Weighted Anderson clusters for the spin-(1, ½, ½) Heisenberg bond-alternating diamond chain

Each cell n ∈ ℤ has spins aₙ, bₙ and cₙ of lengths 1, ½ and ½ (ħ = 1), and

H = Σₙ [aₙ·bₙ + aₙ·cₙ + 0.25 (bₙ·aₙ₊₁ + cₙ·aₙ₊₁) + 0.5 bₙ·cₙ].

Bound the ground-state energy per cell, e, by sharing each coupling among its copies in a finite cluster, equally and then optimally.

Gaps come from the printed, rounded bounds.

If the translates of K add up to H, then e is at least K's lowest level. All bounds are verified and rounded outwards. On the consecutive sites a₁, b₁, c₁, a₂ (written a₁…a₂), equal shares give

K = a₁·b₁ + a₁·c₁ + (1/4) (b₁·a₂ + c₁·a₂) + (1/2) b₁·c₁.

For total spin 1, with a₁ + b₁ and a₁ + b₁ + c₁ of lengths (½, 0), (½, 1), (3/2, 1) or (3/2, 2), the matrix is [[−15/8, √2/6, 1/6, 0], [√2/6, −19/24, −5√2/24, √10/24], [1/6, −5√2/24, −7/12, √5/24], [0, √10/24, √5/24, 3/4]]. The sectors of K begin at −1.125 for total spin 0 (2 multiplets), −1.9625 for 1 (4), −0.776 for 2 (3) and 1.375 for 3 (1). The lowest is a root of 512λ³ + 1088λ² − 200λ − 713. So e ≥ −1.963.

On a₁…a₃, equal shares give

K = (1/2) (a₁·b₁ + a₂·b₂ + a₁·c₁ + a₂·c₂) + (1/8) (b₁·a₂ + b₂·a₃ + c₁·a₂ + c₂·a₃) + (1/4) (b₁·c₁ + b₂·c₂).

The lowest sectors of K begin at −1.594 for total spin 0 (13 multiplets), −1.943 for 1 (30), −1.465 for 2 (29) and −0.820 for 3 (17). So e ≥ −1.943.

The lowest multiplet has ⟨a₁·b₁⟩ = −0.985 and ⟨a₂·b₂⟩ = −0.944; ⟨a₁·c₁⟩ = −0.985 and ⟨a₂·c₂⟩ = −0.944; ⟨b₁·a₂⟩ = −0.19 and ⟨b₂·a₃⟩ = −0.36; ⟨c₁·a₂⟩ = −0.19 and ⟨c₂·a₃⟩ = −0.36. To first order, moving part of a positive coupling to a copy with a higher mean raises the level. Optimizing and rounding gives

K = 0.15 a₁·b₁ + 0.85 a₂·b₂ + 0.15 a₁·c₁ + 0.85 a₂·c₂ + 0.15 b₁·a₂ + 0.1 b₂·a₃ + 0.15 c₁·a₂ + 0.1 c₂·a₃ + 0.25 b₁·c₁ + 0.25 b₂·c₂.

The lowest sectors of K begin at −1.841 for total spin 0, −1.9280 for 1, −1.841 for 2 and −1.455 for 3. So e ≥ −1.9280. This cluster's −1.9276 in the table below uses the shares before rounding.

Matrix-product states of bond dimension χ give e ≤ −1.655 (χ = 2), −1.909 (χ = 4), −1.9191 (χ = 8) and −1.9192 (χ = 16 to 48). For 10 of the 21 clusters tried, picked by their results, the table has the lower bound with equal shares, that level's total spin, and the bound with optimized shares. A gap is the distance to −1.9192 as a fraction of |e| ≈ 1.9192.

cluster | spins | states | equal shares | total spin | gap | optimized | gap | time
a₁…a₂ | 4 | 36 | −1.963 | 1 | 2.3% | −1.963 | 2.3% | 0.01 s
c₁…a₃ | 5 | 72 | −1.969 | ½ | 2.6% | −1.963 | 2.3% | 0.02 s
a₁…c₂ | 6 | 144 | −1.963 | 0 | 2.3% | −1.963 | 2.3% | 0.03 s
a₁…a₃ | 7 | 432 | −1.943 | 1 | 1.2% | −1.9276 | 0.44% | 0.09 s
c₁…a₄ | 8 | 864 | −1.939 | ½ | 1.0% | −1.9276 | 0.44% | 0.1 s
b₁…a₄ | 9 | 1728 | −2.072 | 1 | 8.0% | −1.9276 | 0.44% | 0.5 s
b₁…b₄ | 10 | 3456 | −2.075 | ½ | 8.1% | −1.9256 | 0.33% | 0.6 s
c₁…c₄ | 10 | 3456 | −1.935 | ½ | 0.82% | −1.9245 | 0.28% | 0.4 s
a₁…a₄ | 10 | 5184 | −1.935 | 1 | 0.82% | −1.9213 | 0.11% | 0.8 s
a₁…b₄ | 11 | 10368 | −1.940 | ½ | 1.1% | −1.9213 | 0.11% | 2 s

So −1.9213 ≤ e ≤ −1.9192. The lower bound comes from the row a₁…a₄, by a separate certificate that is not printed. Optimized, a₁…a₃ already beats the −1.935 of ten spins with equal shares. The cluster b₁…b₄, which cuts a₁·b₁, a₁·c₁ on the left and a₄·c₄, b₄·a₅, b₄·c₄ on the right, leaves an optimized gap of 0.0064, which is 3.0 times the 0.0021 of a₁…a₄, which cuts b₀·a₁, c₀·a₁ on the left and a₄·b₄, a₄·c₄ on the right. On b₁…a₄ optimizing gains 0.1444. With the rest kept equal, reweighting aₙ·bₙ and aₙ·cₙ alone recovers 5% of the unrounded gain; bₙ·aₙ₊₁ and cₙ·aₙ₊₁ alone, 21%; bₙ·cₙ alone, 96% (separate gains need not add up).

On a₁…a₄, the rounded shares below, listed from left to right, prove e ≥ −1.9214. This cluster's −1.9213 in the table above uses the shares before rounding. At the optimum, some state of the lowest level gives all copies of a term one mean. The means are uncertified.

term | copies' means at equal shares | new shares | common mean at the optimum | trial state
aₙ·bₙ | −0.99, −0.97, −0.94 | 0.03, 0.5, 0.47 | −0.974 | −0.977
aₙ·cₙ | −0.99, −0.97, −0.94 | 0.03, 0.5, 0.47 | −0.974 | −0.977
bₙ·aₙ₊₁ | −0.18, −0.20, −0.36 | 0.07, 0.12, 0.06 | −0.198 | −0.182
cₙ·aₙ₊₁ | −0.18, −0.20, −0.36 | 0.07, 0.12, 0.06 | −0.198 | −0.182
bₙ·cₙ | 0.25, 0.25, 0.25 | −0.32, 0.53, 0.29 | 0.250 | 0.250

Periodic rings have the uncertified energies per cell −1.9625 for 2 cells (below [−1.9213, −1.9192]), −1.9275 for 3 (below) and −1.921207 for 4 (inside).

With coupling J on bₙ·cₙ, the cluster a₁…a₃ has these rounded best shares. The upper bounds use χ ≤ 16.

J | equal-share bound | shares of aₙ·bₙ | aₙ·cₙ | bₙ·aₙ₊₁ | cₙ·aₙ₊₁ | bₙ·cₙ | e ≥ | e ≤
0.25 | −2.006 | 0.15, 0.85 | 0.15, 0.85 | 0.15, 0.1 | 0.15, 0.1 | 0.125, 0.125 | −1.9905 | −1.9817
0.75 | −1.881 | 0.15, 0.85 | 0.15, 0.85 | 0.15, 0.1 | 0.15, 0.1 | −0.4, 1.15 | −1.8655 | −1.8567
1 | −1.818 | 0.15, 0.85 | 0.15, 0.85 | 0.15, 0.1 | 0.15, 0.1 | −0.1, 1.1 | −1.8030 | −1.7942
1.5 | −1.693 | 0.15, 0.85 | 0.15, 0.85 | 0.15, 0.1 | 0.15, 0.1 | 0.15, 1.35 | −1.6780 | −1.6692